Ten impenetrable particles of unequal masses

Point particles of masses 6, 2, 3, 2, 3, 6, 2, 6, 3 and 6 keep that order in a hard box of length 1. H = −Σ(1/mᵢ)∂ᵢ², and ψ vanishes at every contact, so this is a billiard in a 10-simplex. Bound its ground energy E, in units of π².

Bounds are rounded outwards (lower ones down, upper ones up). Percentages come from the printed bounds.

Equal masses m are free fermions with E = 385/m, and adding mass lowers E, so 385/6 ≤ E ≤ 385/2.

Let s₀, …, s₁₀ be the gaps. Their product φ is positive, and its local energy Hφ/φ, whose minimum is a lower bound (Barta), is 1/(3s₀s₁) + 1/(s₁s₂) + 2/(3s₂s₃) + 1/(s₃s₄) + 2/(3s₄s₅) + 1/(3s₅s₆) + 1/(s₆s₇) + 1/(3s₇s₈) + 2/(3s₈s₉) + 1/(3s₉s₁₀). Apply AM–GM with the weights (5, 7, 5, 7, 6, 3, 8, 3, 6, 5)/55. The resulting monomial is least at s = (5, 12, 12, 12, 13, 9, 11, 11, 9, 11, 5)/110, so π²E ≥ 8×55³/(5¹⁰·9¹⁸·11³³·12³⁶·13¹³·14¹⁴·15⁵·16⁸·18¹⁸·30¹⁰)^(1/55), or E ≥ 69.63.

Dropping the kinetic energy of every (k + 1)-th particle turns it into a wall that may stand anywhere. A block between walls costs e/length², and by Hölder the blocks together cost at least (Σ∛e)³. Unequal blocks are triangles and tetrahedra, certified by finite elements. Their e and all cube roots are rounded down.

k | frozen particles | blocks' masses and e | cost
1 | 1, 3, 5, 7, 9 | (2) 1/2; (2) 1/2; (6) 1/6; (6) 1/6; (6) 1/6 | (0.793 + 0.793 + 0.550 + 0.550 + 0.550)³ ≥ 33.88
1 | 2, 4, 6, 8, 10 | (6) 1/6; (3) 1/3; (3) 1/3; (2) 1/2; (3) 1/3 | (0.550 + 0.693 + 0.693 + 0.793 + 0.693)³ ≥ 40.07
2 | 1, 4, 7, 10 | (2, 3) 2.062; (3, 6) 1.214; (6, 3) 1.214 | (1.272 + 1.066 + 1.066)³ ≥ 39.44
2 | 2, 5, 8 | (6) 1/6; (3, 2) 2.062; (6, 2) 1.555; (3, 6) 1.214 | (0.550 + 1.272 + 1.158 + 1.066)³ ≥ 66.23
2 | 3, 6, 9 | (6, 2) 1.555; (2, 3) 2.062; (2, 6) 1.555; (6) 1/6 | (1.158 + 1.272 + 1.158 + 0.550)³ ≥ 70.85
3 | 1, 5, 9 | (2, 3, 2) 6.265; (6, 2, 6) 3.514; (6) 1/6 | (1.843 + 1.520 + 0.550)³ ≥ 59.91
3 | 2, 6, 10 | (6) 1/6; (3, 2, 3) 5.325; (2, 6, 3) 4.622 | (0.550 + 1.746 + 1.665)³ ≥ 62.14
3 | 3, 7 | (6, 2) 1.555; (2, 3, 6) 4.415; (6, 3, 6) 2.964 | (1.158 + 1.640 + 1.436)³ ≥ 75.90
3 | 4, 8 | (6, 2, 3) 4.358; (3, 6, 2) 4.622; (3, 6) 1.214 | (1.633 + 1.665 + 1.066)³ ≥ 83.11

Each particle moves in k of its k + 1 rows, so E ≥ 33.88 + 40.07 ≥ 73.95, E ≥ (39.44 + 66.23 + 70.85)/2 ≥ 88.26 and E ≥ (59.91 + 62.14 + 75.90 + 83.11)/3 ≥ 93.68. From above, try Πsᵃ, with a power a for each gap.

gap | adjacent Σ1/m | a | Σ(1/m)/(2a − 1) | mean s
s₀ | 1/6 | 1 | 1/6 | 3/43.5 = 0.069
s₁ | 1/6 + 1/2 = 2/3 | 3/2 | 1/3 | 4/43.5 = 0.092
s₂ | 1/2 + 1/3 = 5/6 | 7/4 | 1/3 | 4.5/43.5 = 0.103
s₃ | 1/3 + 1/2 = 5/6 | 7/4 | 1/3 | 4.5/43.5 = 0.103
s₄ | 1/2 + 1/3 = 5/6 | 7/4 | 1/3 | 4.5/43.5 = 0.103
s₅ | 1/3 + 1/6 = 1/2 | 3/2 | 1/4 | 4/43.5 = 0.092
s₆ | 1/6 + 1/2 = 2/3 | 3/2 | 1/3 | 4/43.5 = 0.092
s₇ | 1/2 + 1/6 = 2/3 | 3/2 | 1/3 | 4/43.5 = 0.092
s₈ | 1/6 + 1/3 = 1/2 | 3/2 | 1/4 | 4/43.5 = 0.092
s₉ | 1/3 + 1/6 = 1/2 | 3/2 | 1/4 | 4/43.5 = 0.092
s₁₀ | 1/6 | 1 | 1/6 | 3/43.5 = 0.069

With Σ(2a + 1) = 43.5 and the fourth column's sum, Dirichlet's integral gives π²E ≤ 42.5×41.5×(37/12)/4. A polynomial factor improves on it:

degree | terms | E ≤ | excess over 93.68 | time
0 | 1 | 137.8 | 47% | 5 ms
1 | 11 | 136.5 | 46% | 6 ms
2 | 66 | 126.4 | 35% | 10 ms
3 | 286 | 123.5 | 32% | 0.1 s

So 93.68 ≤ E ≤ 123.5, where the lower bound is that of k = 3. The last trial state has the mean gaps (0.063, 0.097, 0.106, 0.106, 0.106, 0.090, 0.097, 0.096, 0.088, 0.088, 0.063).